Free energy of a spin-1 Heisenberg cluster of five sites

Quantum spins a, b, c, d, e of size 1 have H = ΣJ S·S′ = a·b + b·d + b·e + c·d + c·e + d·e. With ħ and Boltzmann's constant 1, bound F = −T ln Z at T = 2.

Bounds are rounded outwards (lower ones down, upper ones up), and the gaps between them come from the printed numbers.

There are 3⁵ = 243 states. With X = S(S + 1) = 2, the means mₙ of Hⁿ over them are m₁ = 0, m₂ = ΣJ²XX′/3 = (6×2²)/3 = 8 and, with two triangles, bde and cde, m₃ = (2/3)ΣΠ(JX) − ΣJ³XX′/6 = (2/3)(2×8) − 24/6 = 20/3. Exact integer traces give the next ones as 1456/9, 7780/27, 118240/27, 866236/81.

Adding angular momenta, b·(a + d + e) ≥ −4 and (c·d + c·e + d·e) ≥ −3, so H ≥ −7. Parallel spins give the ceiling 6.

Z/243 is the mean over the spectrum of φ(x) = exp(−(1/2)x), whose derivatives alternate in sign. A Gauss, Radau or Lobatto rule replaces the spectrum by a few weighted nodes with the same first K moments. It fixes none, one or both of those two ends as nodes, and the others are the roots of an orthogonal polynomial. By Hermite's remainder it overestimates Z if it has a node at −7, and otherwise underestimates it.
K = 2: Radau gives (8/57) φ(−7) + (49/57) φ(8/7) ≈ 4.648 + 0.485, so F ≥ −14.258.
   Radau gives (9/11) φ(−4/3) + (2/11) φ(6) ≈ 1.594 + 0.009, so F ≤ −11.929.
K = 3: Lobatto gives (276/4355) φ(−7) + 0.80482 φ(−22/51) + (281/2132) φ(6) ≈ 2.0987 + 0.9986 + 0.0066, so F ≥ −13.252.
   Gauss, from the roots of 6x² − 5x − 48, gives 0.57287 φ((5 − √1177)/12) + 0.4271 φ((5 + √1177)/12) ≈ 1.9426 + 0.0830, so F ≤ −12.397.
K = 4: Radau, from the roots of 843x² − 2155x − 5084, gives 0.032354 φ(−7) + 0.6663 φ(−1.490) + 0.30135 φ(4.047) ≈ 1.071 + 1.404 + 0.040, so F ≥ −12.831.
   Radau, from the roots of 207x² + 450x − 826, gives 0.3552 φ(−3.361) + 0.5558 φ(1.187) + (415/4663) φ(6) ≈ 1.907 + 0.307 + 0.004, so F ≤ −12.579.
K = 5: Lobatto, from the roots of 55503x² + 33615x − 259024, gives 0.01628 φ(−7) + 0.4699 φ(−2.484) + 0.4372 φ(1.879) + 0.07665 φ(6) ≈ 0.539 + 1.627 + 0.171 + 0.004, so F ≥ −12.688.
   Gauss, from the roots of 747x³ − 810x² − 14431x + 1500, gives 0.23710 φ(−3.9436) + 0.5853 φ(0.1034) + 0.1776 φ(4.924) ≈ 1.703 + 0.556 + 0.015, so F ≤ −12.629.
K = 6: Radau, from the roots of x³ − 2.9574x² − 14.531x + 13.304, gives 0.0098910 φ(−7) + 0.34636 φ(−3.104) + 0.50409 φ(0.8172) + 0.13966 φ(5.244) ≈ 0.328 + 1.635 + 0.335 + 0.010, so F ≥ −12.659.
   Radau, from the roots of x³ + 2.69211x² − 11.1089x − 13.0613, gives 0.1427 φ(−4.512) + 0.5172 φ(−1.019) + 0.2752 φ(2.840) + 0.06493 φ(6) ≈ 1.362 + 0.861 + 0.067 + 0.003, so F ≤ −12.645.

Twenty traces took 0.02 s. Gaps are relative to −T ln 243 − F, which is 1.66 at the last row's midpoint.
K | F ≥ | F ≤ | gap
6 | −12.659 | −12.645 | 0.84%
7 | −12.6515 | −12.6491 | 0.14%
8 | −12.65029 | −12.64987 | 0.025%
9 | −12.650038 | −12.649979 | 0.0036%
10 | −12.6500075 | −12.6499990 | 0.00051%
11 | −12.65000182 | −12.65000090 | 5.5×10⁻⁵%
For the lower bound at K = 6, the bond-by-bond floor −12 gives −12.688, and the floor −5.88 from a certified diagonalization gives −12.655.

The susceptibility has χT = tr M²e^(−H/T)/Z, with M = ΣSᶻ. The same rules bound that trace, on the spectrum weighted by M², and it is divided by the opposite bound on Z. The mean of M² over all states is ΣX/3 = 10/3, that of M²H is (2/9)ΣJXX′ = 16/3, and higher powers of H give 968/27, 3832/27, 24440/27, 364232/81. With K = 12:
T | F ≥ | F ≤ | χT ≥ | χT ≤
8 | −44.426 | −44.425 | 2.739 | 2.740
4 | −22.891 | −22.890 | 2.280 | 2.281
2 | −12.651 | −12.650 | 1.663 | 1.664
1 | −8.239 | −8.238 | 1.044 | 1.046
1/2 | −6.70 | −6.67 | 0.63 | 0.73